Temple and Schur bounds for Ni₆ as an open chain of 6

All 6 sites are Ni²⁺ (s = 1). H = Σ J Sᵢ·Sⱼ over 5 bonds (model values, cm⁻¹):
J = 9 on 1–2
J = 8 on 3–4, 4–5, 5–6
J = 6 on 2–3
Bound E(S), the lowest energy of total spin S, and find the ground state's spin.

Bounds are rounded outwards (lower ones down, upper ones up), and the squared elements w and the terms of Schur's sum are rounded up. Errors and differences come from the printed numbers.

With S(…) summing spins, H is H₀ = 6 S(1,3)·S₂ + 8 S(4,6)·S₅ plus V = 3 S₁·S₂ + 8 S₃·S₄. If S(1,3), S(1,2,3), S(4,6) and S(4,5,6) have spins a, b, c and d, H₀ has Kambe's levels ε = −3 a(a+1) + 3 b(b+1) − 4 c(c+1) + 4 d(d+1) − 14. Piece by piece,
  3 S₁·S₂ ≥ −3×1×(1 + 1) = −6
  8 S₃·S₄ ≥ −8×1×(1 + 1) = −16
So V ≥ −6 − 16 = −22.

By Weyl, a sector's nth level is at least its nth ε − 22; ρ is this bound for n = 2. Its first Kambe state has ⟨H⟩ = η ≥ E, where each bond of V adds J × projection factors × the dot product of the groups it joins. V's squared elements w to other states follow from 6j symbols, and only nonzero ones are listed. Temple gives E ≥ η − Σw/(ρ − η) if η < ρ. The Schur complement gives E ≥ L if L < ρ and Σ w/(ε − 22 − L) ≤ η − L.

S = 0, 15 multiplets: (a, b, c, d) = (2, 1, 2, 1) at ε = −42, (1, 1, 2, 1) at −30, (1, 0, 1, 0) at −28, (2, 1, 1, 1) at −26, …
  η = −42 + 3×(1/2)×(−3) + 8×(3/4)×(3/4)×(−2) = −55.5, and ρ = −52.
  To (1, 1, 2, 1) at −30: w = (4×3 + 3×8)²×5/192 = 33.75
  To (1, 0, 1, 0) at −28: w = 8²×25/108 < 14.82
  To (2, 1, 1, 1) at −26: w = 8²×15/64 = 15
  To (1, 1, 1, 1) at −14: w = 8²×25/576 < 2.778
  To (2, 2, 2, 2) at −14: w = 8²×27/320 = 5.4
  To (1, 2, 2, 2) at −2: w = 8²×1/320 = 0.2
  To (2, 2, 1, 2) at 2: w = 8²×1/320 = 0.2
  To (1, 2, 1, 2) at 14: w = 8²×1/8640 < 0.007408
  Temple: E ≥ −55.5 − 72.155408/3.5 ≥ −76.12, worse than Weyl's −64.
  Schur: L = −61.69 works, as 33.75/9.69 + 14.82/11.69 + 15/13.69 + 2.778/25.69 + 5.4/25.69 + 0.2/37.69 + 0.2/41.69 + 0.007408/53.69 ≤ 3.483 + 1.268 + 1.096 + 0.109 + 0.211 + 0.006 + 0.005 + 0.001 = 6.179 ≤ 6.19.

S = 1, 36 multiplets: (a, b, c, d) = (2, 1, 2, 1) at ε = −42, (1, 0, 2, 1) at −36, (2, 1, 1, 0) at −34, (1, 1, 2, 1) at −30, …
  η = −42 + 3×(1/2)×(−3) + 8×(3/4)×(3/4)×(−1) = −51, and ρ = −58.
  To (1, 0, 2, 1) at −36: w = 8²×5/16 = 20
  To (2, 1, 1, 0) at −34: w = 8²×5/16 = 20
  To (1, 1, 2, 1) at −30: w = (8×3 + 3×8)²×5/768 = 15
  To (2, 2, 2, 1) at −30: w = 8²×27/256 = 6.75
  To (2, 1, 1, 1) at −26: w = 8²×15/256 = 3.75
  To (2, 1, 2, 2) at −26: w = 8²×27/256 = 6.75
  To (1, 1, 1, 0) at −22: w = 8²×25/432 < 3.704
  To (1, 0, 1, 1) at −20: w = 8²×25/432 < 3.704
  To (1, 2, 2, 1) at −18: w = 8²×1/256 = 0.25
  To (1, 1, 1, 1) at −14: w = 8²×25/2304 < 0.6945
  To (1, 1, 2, 2) at −14: w = 8²×5/256 = 1.25
  To (2, 2, 1, 1) at −14: w = 8²×5/256 = 1.25
  To (2, 2, 2, 2) at −14: w = 8²×81/1280 = 4.05
  To (2, 1, 1, 2) at −10: w = 8²×1/256 = 0.25
  To (1, 2, 1, 1) at −2: w = 8²×5/6912 < 0.0463
  To (1, 2, 2, 2) at −2: w = 8²×3/1280 = 0.15
  To (1, 1, 1, 2) at 2: w = 8²×5/6912 < 0.0463
  To (2, 2, 1, 2) at 2: w = 8²×3/1280 = 0.15
  To (1, 2, 1, 2) at 14: w = 8²×1/11520 < 0.005556
  Temple fails, as η ≥ ρ.
  Schur: L = −62.33 works, as 20/4.33 + 20/6.33 + 15/10.33 + 6.75/10.33 + 3.75/14.33 + 6.75/14.33 + 3.704/18.33 + 3.704/20.33 + 0.25/22.33 + 0.6945/26.33 + 1.25/26.33 + 1.25/26.33 + 4.05/26.33 + 0.25/30.33 + 0.0463/38.33 + 0.15/38.33 + 0.0463/42.33 + 0.15/42.33 + 0.005556/54.33 ≤ 4.619 + 3.16 + 1.453 + 0.654 + 0.262 + 0.472 + 0.203 + 0.183 + 0.012 + 0.027 + 0.048 + 0.048 + 0.154 + 0.009 + 0.002 + 0.004 + 0.002 + 0.004 + 0.001 = 11.317 ≤ 11.33.

S = 2, 40 multiplets: (a, b, c, d) = (2, 1, 2, 1) at ε = −42, (1, 1, 2, 1) at −30, (2, 2, 2, 1) at −30, (2, 1, 1, 1) at −26, …
  η = −42 + 3×(1/2)×(−3) + 8×(3/4)×(3/4) = −42, and ρ = −52.
  To (2, 2, 2, 1) at −30: w = 8²×243/1280 = 12.15
  To (2, 1, 1, 1) at −26: w = 8²×15/256 = 3.75
  To (2, 1, 2, 2) at −26: w = 8²×243/1280 = 12.15
  To (2, 2, 1, 0) at −22: w = 8²×1/16 = 4
  To (1, 0, 2, 2) at −20: w = 8²×1/16 = 4
  To (1, 2, 2, 1) at −18: w = 8²×9/1280 = 0.45
  To (1, 1, 1, 1) at −14: w = 8²×25/2304 < 0.6945
  To (1, 1, 2, 2) at −14: w = 8²×9/256 = 2.25
  To (2, 2, 1, 1) at −14: w = 8²×9/256 = 2.25
  To (2, 2, 2, 2) at −14: w = 8²×189/6400 = 1.89
  To (2, 1, 1, 2) at −10: w = 8²×9/1280 = 0.45
  To (1, 2, 1, 0) at −10: w = 8²×1/432 < 0.1482
  To (1, 0, 1, 2) at −4: w = 8²×1/432 < 0.1482
  To (1, 2, 1, 1) at −2: w = 8²×1/768 < 0.08334
  To (1, 2, 2, 2) at −2: w = 8²×7/6400 = 0.07
  To (1, 1, 1, 2) at 2: w = 8²×1/768 < 0.08334
  To (2, 2, 1, 2) at 2: w = 8²×7/6400 = 0.07
  To (1, 2, 1, 2) at 14: w = 8²×7/172800 < 0.002593
  Temple fails, as η ≥ ρ.
  Schur: L = −53.62 works, as 12.15/1.62 + 3.75/5.62 + 12.15/5.62 + 4/9.62 + 4/11.62 + 0.45/13.62 + 0.6945/17.62 + 2.25/17.62 + 2.25/17.62 + 1.89/17.62 + 0.45/21.62 + 0.1482/21.62 + 0.1482/27.62 + 0.08334/29.62 + 0.07/29.62 + 0.08334/33.62 + 0.07/33.62 + 0.002593/45.62 ≤ 7.5 + 0.668 + 2.162 + 0.416 + 0.345 + 0.034 + 0.04 + 0.128 + 0.128 + 0.108 + 0.021 + 0.007 + 0.006 + 0.003 + 0.003 + 0.003 + 0.003 + 0.001 = 11.576 ≤ 11.62.

S = 3, 29 multiplets: (a, b, c, d) = (2, 2, 2, 1) at ε = −30, (2, 1, 2, 2) at −26, (1, 2, 2, 1) at −18, (1, 1, 2, 2) at −14, …
  η = −30 + 3×(1/2)×(−1) + 8×(5/12)×(3/4)×2 = −26.5, and ρ = −48.
  To (2, 1, 2, 2) at −26: w = 8²×81/1600 = 3.24
  To (1, 2, 2, 1) at −18: w = (4×3 − 8)²×3/64 = 0.75
  To (1, 1, 2, 2) at −14: w = 8²×27/320 = 5.4
  To (2, 2, 1, 1) at −14: w = 8²×125/1728 < 4.63
  To (2, 2, 2, 2) at −14: w = 8²×5/32 = 10
  To (2, 3, 2, 1) at −12: w = 8²×1/8 = 8
  To (2, 1, 1, 2) at −10: w = 8²×3/1600 = 0.12
  To (2, 3, 1, 0) at −4: w = 8²×5/108 < 2.963
  To (1, 2, 1, 1) at −2: w = 8²×5/576 < 0.5556
  To (1, 2, 2, 2) at −2: w = 8²×3/160 = 1.2
  To (1, 1, 1, 2) at 2: w = 8²×1/320 = 0.2
  To (2, 2, 1, 2) at 2: w = 8²×5/864 < 0.3704
  To (2, 3, 1, 1) at 4: w = 8²×5/216 < 1.482
  To (2, 3, 2, 2) at 4: w = 8²×3/200 = 0.96
  To (1, 2, 1, 2) at 14: w = 8²×1/1440 < 0.04445
  To (2, 3, 1, 2) at 20: w = 8²×1/1800 < 0.03556
  Temple fails, as η ≥ ρ.
  Schur: L = −48.18 works, as 3.24/0.18 + 0.75/8.18 + 5.4/12.18 + 4.63/12.18 + 10/12.18 + 8/14.18 + 0.12/16.18 + 2.963/22.18 + 0.5556/24.18 + 1.2/24.18 + 0.2/28.18 + 0.3704/28.18 + 1.482/30.18 + 0.96/30.18 + 0.04445/40.18 + 0.03556/46.18 ≤ 18 + 0.092 + 0.444 + 0.381 + 0.822 + 0.565 + 0.008 + 0.134 + 0.023 + 0.05 + 0.008 + 0.014 + 0.05 + 0.032 + 0.002 + 0.001 = 20.626 ≤ 21.68.

Diagonalization certifies −58.4556 ≤ E(0) ≤ −58.4555. Errors from that upper end, relative to η − E ≈ −55.5 + 58.4555 = 2.9555, with Schur and Ritz keeping the lowest Kambe states exactly:
  Weyl: ≥ −64 (188%)
  Temple: ≥ −76.12 (598%)
  1 state: ≥ −61.69 (109%), ≤ −55.5 (100%)
  2 states: ≥ −60.13 (57%), ≤ −56.99 (50%)
  3 states: ≥ −59.57 (38%), ≤ −57.34 (38%)
  5 states: ≥ −58.62 (5.6%), ≤ −58.09 (12%)
  9 states: ≥ −58.480 (0.83%), ≤ −58.407 (1.6%)
  14 states: ≥ −58.4556 (<0.01%), ≤ −58.4555 (<0.01%)
Second-order perturbation theory, −55.5 − 33.75/12 − 14.82/14 − 15/16 − 2.778/28 − 5.4/28 − 0.2/40 − 0.2/44 − 0.007408/56 ≈ −60.61, is too low by 73% of η − E.

For other spins Weyl gives E(4) ≥ −36 from (2, 2, 2, 2), E(5) ≥ −18 from (2, 3, 2, 2), E(6) ≥ 6 from (2, 3, 2, 3). That leaves S = 0 and 1 open. With every sector diagonalized, E(0) ≤ −58.4555 and any other spin has E ≥ −55.501, so 0 is lowest, by at least 2.9545 cm⁻¹.